Glauber dynamics of the Ising ferromagnet on the centred square lattice

Every site of the centred square lattice (each corner site has 4 axial bonds and 4 diagonal bonds; each centre site has 4 diagonal bonds) has a spin + or −. A configuration's weight has a factor 3/2 per axial bond with equal spins and 5/4 per diagonal bond with equal spins. At rate 1 each site is redrawn given the rest. Bound the generator's least nonzero decay rate Δ, for all large periodic systems whose sides are multiples of 6 cells.

All bounds and ranges are rounded outwards (lower limits down, upper ones up). The percentage width comes from the printed bounds.

Dobrushin's bound. A one-site difference between two coupled copies heals at rate 1. It spreads to a neighbour no faster than its influence, the total variation by which it changes that neighbour's law. So Δ ≥ 1 − Σ influence. Throughout, outside neighbours are treated as independent, even if shared or adjacent, which only adds cases. A site's law, as one neighbour (the partner) changes, with one row for each value of its odds:
other neighbours | odds +:− without the partner | P(+) if the partner is +, − | influence (decimals rounded up)
corner site, axial bond (largest only):
axial +++, diagonal −−−− | 864:625 | 1296/1921, 576/1201 | 0.1951
axial ++−, diagonal ++−− | 3:2 | 9/13, 1/2 | 5/26
axial ++−, diagonal +−−− | 24:25 | 36/61, 16/41 | 500/2501
axial +−−, diagonal +++− | 25:24 | 25/41, 25/61 | 500/2501
axial −−−, diagonal ++++ | 625:864 | 625/1201, 625/1921 | 0.1951
corner site, diagonal bond (largest only):
axial +++−, diagonal +−− | 9:5 | 9/13, 36/61 | 81/793
axial +++−, diagonal −−− | 144:125 | 36/61, 576/1201 | 0.1106
axial ++−−, diagonal ++− | 5:4 | 25/41, 1/2 | 9/82
axial ++−−, diagonal +−− | 4:5 | 1/2, 16/41 | 9/82
axial +−−−, diagonal +++ | 125:144 | 625/1201, 25/61 | 0.1106
centre site, diagonal bond:
diagonal +++ | 125:64 | 625/881, 25/41 | 0.0997
diagonal ++− | 5:4 | 25/41, 1/2 | 9/82
diagonal +−− | 4:5 | 1/2, 16/41 | 9/82
diagonal −−− | 64:125 | 16/41, 256/881 | 0.0997
With the largest influences rounded up, weighting corner and centre sites 9:4 multiplies each term by the neighbour's weight over the site's, and 1 − max(4·1/5 + (16/9)·9/82, 9·0.1106) gives Δ ≥ 0.0046.

Pairs. Minus the generator is a sum H of projectors hₓ = 1 − (conditional average over site x), which commute unless adjacent, so H² ≥ H + Σ{h,h′} over bonds. Also {h,h′} ≥ −c(th + h′/t) for any t > 0, with c the two sites' maximal correlation given the rest. The largest distinct values:
bond | their odds without each other | joint weights | c²
axial | 864:625, 864:625 | [[746496,360000], [360000,390625]] | 0.0380
axial | 864:625, 24:25 | [[20736,14400], [10000,15625]] | 0.0390
axial | 3:2, 24:25 | [[36,25], [16,25]] | 500²/(61·41·52·50) = 0.0384
axial | 24:25, 24:25 | [[576,400], [400,625]] | 200000²/(976·1025·976·1025) = 0.0400
diagonal | 9:5, 5:4 | [[225,144], [100,100]] | 8100²/(369·200·325·244) = 0.01121
diagonal | 144:125, 125:64 | [[22500,9216], [15625,10000]] | 0.01102
diagonal | 144:125, 5:4 | [[900,576], [625,625]] | 202500²/(1476·1250·1525·1201) = 0.01214
diagonal | 5:4, 5:4 | [[25,16], [16,16]] | 144²/(41·32·41·32) = 81/6724
So c ≤ 1/5 on axial bonds and 0.1102 on diagonal bonds. Then weighting corner and centre sites 70:31 multiplies each term by the neighbour's weight over the site's, and 1 − max(4·1/5 + (62/35)·0.1102, (280/31)·0.1102) gives Δ ≥ 18/3875.

Clusters. A semidefinite program shares the products in H² among the bonds and the connected sets of k sites, so that each set's Σb{h,h′} + Σah is ≥ 0 for every boundary. Then Δ ≥ 1 − Σa, summed over the sets that contain a site.
k | shapes | boundary cases | Δ ≥ (each a constant) | Δ ≥ (each a depends on the neighbours) | unknowns in the latter | seconds
2 | 2 | 290 | 0.00514 | 0.0760 | 88 | 0.2
3 | 5 | 5908 | 0.0244 | 0.102 | 471 | 13
Without the positive products of non-neighbours, k = 3 gives 0.0991.

Upper bound. Δ ≤ ⟨H²⟩/⟨H⟩ for any test function. Take Σεₓuₓ, with u = 1, −1 on +, − and ε of one sign, of size 2:1 on corner and centre sites. With dₓ = hₓuₓ, the ratio is 1 + 2Σ_bonds Re(ε*ε′)⟨dd′⟩/Σ_sites |ε|²⟨d²⟩. Each average lies between its extremes over all boundary conditions of a surrounding patch:
patch | ⟨d²⟩ corner | ⟨d²⟩ centre | ⟨dd′⟩ axial | ⟨dd′⟩ diagonal | Δ ≤
14 sites (0.06 s) | 0.625 to 0.818 | 0.894 to 0.942 | −0.144 to −0.09 | −0.0876 to −0.0651 | 0.412
20 sites (0.8 s) | 0.667 to 0.801 | 0.906 to 0.935 | −0.136 to −0.099 | −0.0855 to −0.0698 | 0.348
Per cell, the last is 1 + (−16·0.099 − 16·0.0698)/(4·0.801 + 0.935). So 0.102 ≤ Δ ≤ 0.348, a width of 71% of the upper bound.